Stability against breakup of charges (−3, +3, −3, +4) of masses (10, 5, 2, 1) in a plane

Four point charges move in a continuous plane, with H = Σ pᵢ²/2mᵢ + Σᵢ<ⱼ qᵢqⱼ/rᵢⱼ and ħ = 1. Particles 1 to 4 have charges −3, +3, −3, +4 and masses 10, 5, 2, 1. E is the bottom of the spectrum, at zero total momentum. Labels such as 12 name groups of particles. Is there a bound state, and by how much?

All bounds are rounded outwards (lower ones down, upper ones up), with T and the required −V rounded up. Percentages come from the printed numbers and, except the first trial function's, are rounded down.

By the HVZ theorem the continuum starts at the lowest breakup into two fragments. A trial energy proves binding only against lower bounds on those. A fragment with no attraction counts as 0, and a pair with attraction −g/r and ν = 1/mᵢ + 1/mⱼ has −2g²/ν. Triples are bounded below by a verified local energy (Barta) or by their pairs. Upper bounds come from Gaussians or from their own breakups. Rounded outwards:
12: g = 9, ν = 0.3, energy −540
14: g = 12, ν = 1.1, energy [−261.82, −261.81]
23: g = 9, ν = 0.7, energy [−231.43, −231.42]
34: g = 12, ν = 1.5, energy −192
123: [−541.33, −540.00], not shown to be below its pair 12
124: [−541.55, −540.00], not shown to be below its pair 12
134: [−314.08, −311.76], at least 19% below its pair 14
234: [−235.65, −234.07], at least 1.1% below its pair 23

The breakups are:
fragments | their charges | energy
12 + 34 | 0, +1 | −732
124 + 3 | +4, −3 | [−541.55, −540.00]
123 + 4 | −3, +4 | [−541.33, −540.00]
14 + 23 | +1, 0 | [−493.25, −493.23]
134 + 2 | −2, +3 | [−314.08, −311.76]
234 + 1 | +4, −3 | [−235.65, −234.07]
13 + 24 | −6, +7 | 0
The lowest is 12 + 34.

A first trial function is exp(−Σ aᵢⱼrᵢⱼ²), with a₁₂ = 1400, a₁₄ = 1.3, a₂₃ = 1.7, a₃₄ = 100 and the rest zero. Its kinetic energy is Σaν ≈ (1400 × 0.3 + 1.3 × 1.1 + 1.7 × 0.7 + 100 × 1.5) ≈ 573. Each ⟨1/r⟩ is √(2π/Ω), where Ω is the pair's resistance in a network of conductances aᵢⱼ: Ω₁₂ = 7.139×10⁻⁴, Ω₁₃ = 0.3354, Ω₁₄ = 0.3367, Ω₂₃ = 0.3353, Ω₂₄ = 0.3367, Ω₃₄ = 0.009927. The potential energy is −9 × 93.81 + 9 × 4.328 − 12 × 4.320 − 9 × 4.329 + 12 × 4.320 − 12 × 25.16 ≈ −1146. The total, about −573, is 22% short of −732.00.

Sums of such Gaussians, with every aᵢⱼ locally optimized as a random search adds terms, under a growing cap on their widths, give in ball arithmetic the upper bounds U. Margins are relative, and rounded down.
Gaussians | U | margin below −732.00 | seconds
1 | −574 | −21.6% | 0.05
3 | −693 | −5.33% | 0.2
8 | −727 | −0.684% | 0.6
20 | −731.77 | −0.0315% | 1.3
60 | −734.99 | 0.408% | 2.8
200 | −735.56 | 0.486% | 9.1

U first passes −732.00 with 60 Gaussians. The system is bound, by at least 3.56. A separate splitting of H into triples gives E ≥ −818.8, so the binding energy is at most 86.8.

In the last trial state (⟨1/r⟩ is rounded so as to raise the energy, and ⟨r⟩ is uncertified):
pairs | qᵢqⱼ | ⟨1/r⟩ | ⟨r⟩ | ⟨r⟩ of the pair alone
12 | −9 | 117.11 | 0.0174 | 0.0167
13 | +9 | 13.053 | 0.156 | –
14 | −12 | 13.958 | 0.161 | 0.0458
23 | −9 | 14.786 | 0.156 | 0.0389
24 | +12 | 12.347 | 0.162 | –
34 | −12 | 31.845 | 0.0624 | 0.0625
Its potential energy is thus V ≤ −1471.0, and its kinetic energy is found to be T ≤ 1748.9/m₁ + 1740.8/m₂ + 148.42/m₃ + 138.34/m₄. For other masses the same state, best dilated, gives E ≤ −V²/(4T). That proves binding if it's below each breakup whose fragments don't have opposite charges, since a 1/r tail binds any that do. For example:
change | T | E ≤ | those breakups ≥ | verdict
m₁ × 0.8 | 779.33 | −694.1 | −690.5 (12 + 34) | bound
m₁ × 1.25 | 700.63 | −772.1 | −770.6 (12 + 34) | bound
m₂ × 0.8 | 822.64 | −657.5 | −654.9 (12 + 34) | bound
m₂ × 1.25 | 665.97 | −812.2 | −815.1 (12 + 34) | undecided
m₃ × 0.8 | 754.16 | −717.3 | −717.3 (12 + 34) | undecided
m₃ × 1.25 | 720.76 | −750.5 | −745.8 (12 + 34) | bound
m₄ × 0.8 | 770.19 | −702.3 | −704.6 (12 + 34) | undecided
m₄ × 1.25 | 707.94 | −764.1 | −761.6 (12 + 34) | bound
At the original masses it's enough that −V ≥ 1467.6 > √(4 × 735.60 × 732.00). The repulsions add up to at most 265.7 and can only raise thresholds, so they could all be 1.2% stronger.